Lower bounds from smaller clusters, for charges (+3, −2, −3, +2) of masses (∞, 10, 5, 1)

Four point charges move in continuous three-dimensional space, with H = Σ pᵢ²/2mᵢ + Σᵢ<ⱼ qᵢqⱼ/rᵢⱼ and ħ = 1. Particles 1 to 4 have charges +3, −2, −3, +2 and masses ∞, 10, 5, 1. E is the bottom of the spectrum. Labels such as 12 name groups of particles. Bound E by splitting H.

Bounds are rounded outwards (lower ones down, upper ones up). Gaps, and percentages of them, come from the printed numbers.

If H is split into pieces, E is at least the sum of their ground energies. An attraction −g/r with kinetic energy νk²/2, where the momentum k is conjugate to the separation, has the ground energy −g²/(2ν). An isolated pair has ν = 1/mᵢ + 1/mⱼ:
attracting pairs | g | ν | energy alone
12 | 6 | 0.1 | −180
13 | 9 | 0.2 | −202.5
24 | 4 | 1.1 | −80/11
34 | 6 | 1.2 | −15

Drop the repulsions (14, 23) and divide each particle's kinetic energy equally among its attractions. Rounded down, the pairs get ν₁₂ = 0.05; ν₁₃ = 0.1; ν₂₄ = 0.55; ν₃₄ = 0.6, so E ≥ −½[36/0.05 + 81/0.1 + 16/0.55 + 36/0.6] ≥ −809.55. Better, particle 2 gives all to 12; 3 gives all to 13; 4 gives 0.4 to 24 and 0.6 to 34. Then ν₁₂ = 0.1; ν₁₃ = 0.2; ν₂₄ = 0.4; ν₃₄ = 0.6, and E ≥ −½[36/0.1 + 81/0.2 + 16/0.4 + 36/0.6] = −432.50.

Any combination Σcₙpₙ with cⱼ − cᵢ = 1 (and c₁ = 0) is conjugate to the separation of i and j. A semidefinite program picks
k₁₂ = p₂ + 0.082p₄, ν₁₂ = 0.0996
k₁₃ = p₃ + 0.109p₄, ν₁₃ = 0.1988
k₂₄ = −0.023p₂ + 0.005p₃ + 0.977p₄, ν₂₄ = 0.423
k₃₄ = 0.002p₂ − 0.038p₃ + 0.962p₄, ν₃₄ = 0.639
To three decimals, Σνk² is 0.1p₂² + 0.2p₃² + 0.998p₄² + 0.001p₃·p₄, and twice the kinetic energy is 0.1p₂² + 0.2p₃² + p₄². Unrounded, the latter minus the former is positive semidefinite. So E ≥ −½[36/0.0996 + 81/0.1988 + 16/0.423 + 36/0.639] ≥ −431.53.

A triple can also keep part of a repulsion. Each takes a positive part of the kinetic form, which fixes its three ν (rounded here, with their shares of the isolated values; the rest of each is spent in triples that lack that pair). Its energy is at least inf (hφ)/φ for its Hamiltonian h and any φ > 0 (Barta). Here log φ is a polynomial of 255 terms in compactified distances, and Bernstein expansions verify the infimum. With optimized shares:
123: potential −5.34/r₁₂ − 7.92/r₁₃ + 6/r₂₃, with ν₁₂ = 0.08669 (87%), ν₁₃ = 0.16858 (84%), ν₂₃ = 0.24980 (83%). Its pair 13 alone would have −186.0, and the triple is above −196.114.
124: potential −0.66/r₁₂ − 4/r₂₄ + 2.58/r₁₄, with ν₁₂ = 0.01324 (13%), ν₂₄ = 0.41356 (38%), ν₁₄ = 0.35356 (35%). Its pair 24 alone would have −19.34, and the triple is above −21.012.
134: potential −1.08/r₁₃ − 6/r₃₄ + 3.42/r₁₄, with ν₁₃ = 0.03128 (16%), ν₃₄ = 0.75314 (63%), ν₁₄ = 0.63198 (63%). Its pair 34 alone would have −23.90, and the triple is above −24.700.
No attraction goes to 234. So E ≥ −196.114 − 21.012 − 24.700 ≥ −241.83.

From above, 200 correlated Gaussians give E ≤ −235.51, in ball arithmetic. Relative to that energy:
pieces | E ≥ | gap | seconds
pairs, equal shares | −809.55 | 244% | –
pairs, tuned shares | −432.50 | 84% | –
pairs, mixed momenta | −431.53 | 83% | 0.03
triples | −241.83 | 2.7% | 89
Thus −241.83 ≤ E ≤ −235.51, from the row for triples. Triples close 97% of the gap that pairs leave.

The rest is uncertified. The triples' own trial energies add up to −238.13, so up to about 59% of their gap comes from bounding them, and the rest from the splitting. With the repulsions dropped, the best triples would give about −428. In the Gaussian state the repulsion is 22.3 (14) and 118 (23), or 72% of the pairs' gap of 196.02. Each triple's mean in that state exceeds its bound. The last column is the loss, relative to |E|, of the best splitting without that triple and its copies.
triple | mean | excess, over all copies | loss without it
123 | −194.456 | 1.658 | 62%
124 | −18.447 | 2.565 | 1.5%
134 | −22.616 | 2.084 | 5.4%

The relaxations' optimal ⟨1/r⟩, beside the Gaussian state's:
pairs | coupling | pairs' optimum | triples' optimum | Gaussians
12 | −6 | 60.2 | 47 | 48.1
13 | −9 | 45.3 | 32 | 31.7
14 | +6 | dropped | 3.6 | 3.71
23 | +6 | dropped | 18 | 19.6
24 | −4 | 9.46 | 4.2 | 3.71
34 | −6 | 9.39 | 4.3 | 3.74